Three proposed lower bounds for one electron and charges 2 and 1/2 at R = 0.3

In atomic units and in the continuum, h = −∇²/2 − 2/r₁ − 1/(2r₂), with the centres fixed 0.3 apart. E is its lowest level.
Test these claims.
(a) By Teller's theorem the total energy, with the repulsion 1/0.3, is at least that of the separated parts, so E ≥ −2 − 1/0.3.
(b) exp(−2r₁ − r₂/2) has the local energy −17/8 − cos θ, with θ the angle at the electron. Where r₁ = r₂ = 0.3, θ = 60°, and the electron is mostly closer, so E ≥ −17/8 − 1/2.
(c) The first atom has at least −2, and by Newton's theorem its cloud feels at most (1/2)/0.3 from the other centre, so E ≥ −2 − (1/2)/0.3.

Final and intermediate bounds are rounded outwards (lower ones down, upper ones up) unless marked otherwise, with their coefficients and those of P rounded in the safe direction. The gap comes from the printed bounds.

1. A bound that holds. Put ξ = (r₁ + r₂)/0.3, η = (r₂ − r₁)/0.3, x = (1 − η)/2 and ψ = (ξ + c)^σ·e^(βη − pξ)P(x), with σ = 0.75/(2p) − 1. Then hψ/ψ + 2p²/0.3² = (GP/P − f)/(2r₁r₂), where y = 1/(ξ + c),
f = σ[2pc + σ + 1 − 2(p(c² − 1) + cσ)y + (σ − 1)(c² − 1)y²] and GP = x(1 − x)(4(p² − β²)P + 4βP′ − P″) + (1 − 2x)((2β − 0.45)P − P′).
By Barta's inequality, P > 0 and GP ≥ P·max f prove that h is at least −2p²/R², with R the distance between the centres. P comes from the power series, and a polynomial is nonnegative on [0, 1] if its coefficients' running sums are.
At p = 0.365, σ = 0.75/0.73 − 1 ≈ 0.027397, and c = 1 gives f ≤ 0.0482 − 0.0015y ≤ 0.0482 for 0 < y ≤ 1/2.
With β = 0.2, P = 1 − 0.1x + 0.05x² has GP − 0.0482P = 0.0018 + 0.00272x + 0.0349x² − 0.019065x³ − 0.018645x⁴, with running sums 0.0018, 0.00452, 0.03942, 0.020355, 0.00171.
So E ≥ −2·0.365²/0.3² = −5329/1800 ≥ −2.9606.

2. A trial state. Take e^(−0.36ξ)Y with Y = 1 + 0.23η + 0.04η². The volume element is (ξ² − η²)dξ dη. So for charges Z₁ and Z₂ and a decay rate w in ξ, ⟨h⟩ = 2⟨w²(ξ² − 1) + (1 − η²)Y′²/Y² − R(Z₁ + Z₂)ξ − R(Z₁ − Z₂)η⟩/(R²⟨ξ² − η²⟩), with separate averages over ξ and η. The weight e^(−0.72ξ) on ξ > 1 gives ⟨ξ⟩ = 43/18 and ⟨ξ²⟩ = 1237/162. Also
Y² = 1 + 0.46η + 0.1329η² + 0.0184η³ + 0.0016η⁴ and (1 − η²)Y′² = 0.0529 + 0.0368η − 0.0465η² − 0.0368η³ − 0.0064η⁴.
The weight Y² has mean 1.04462 on |η| < 1, and gives ⟨η⟩ ≈ 0.150307, ⟨η²⟩ ≈ 0.344759 and ⟨(1 − η²)Y′²/Y²⟩ = 1806/52231. So
⟨h⟩ ≈ 2(0.36²·6.6358 + 0.0345772 − 0.75·2.38889 − 0.45·0.150307)/(0.3²(7.63580 − 0.344759)), and ⟨h⟩ ≤ −2.9403.

3. The claims.
(a) comes to −5.3333 (rounded up). That's true, as E ≥ −2.9606, but the argument fails. Teller's theorem is about the Thomas–Fermi functional, not the Schrödinger equation.
(b) comes to −2.625, and is false: the trial state lies at least 0.3153 below it. Barta's bound needs the least local energy anywhere, however unlikely the place. On the axis beyond either centre θ = 0, which gives −25/8.
(c) comes to −3.6666 (rounded up). That's true, as E ≥ −2.9606, but the argument fails. Newton's theorem needs a spherical cloud, and the electron can move towards the other centre.

Result: −2.9606 ≤ E ≤ −2.9403. The gap is 0.69% of the trial state's total binding, 2.9403.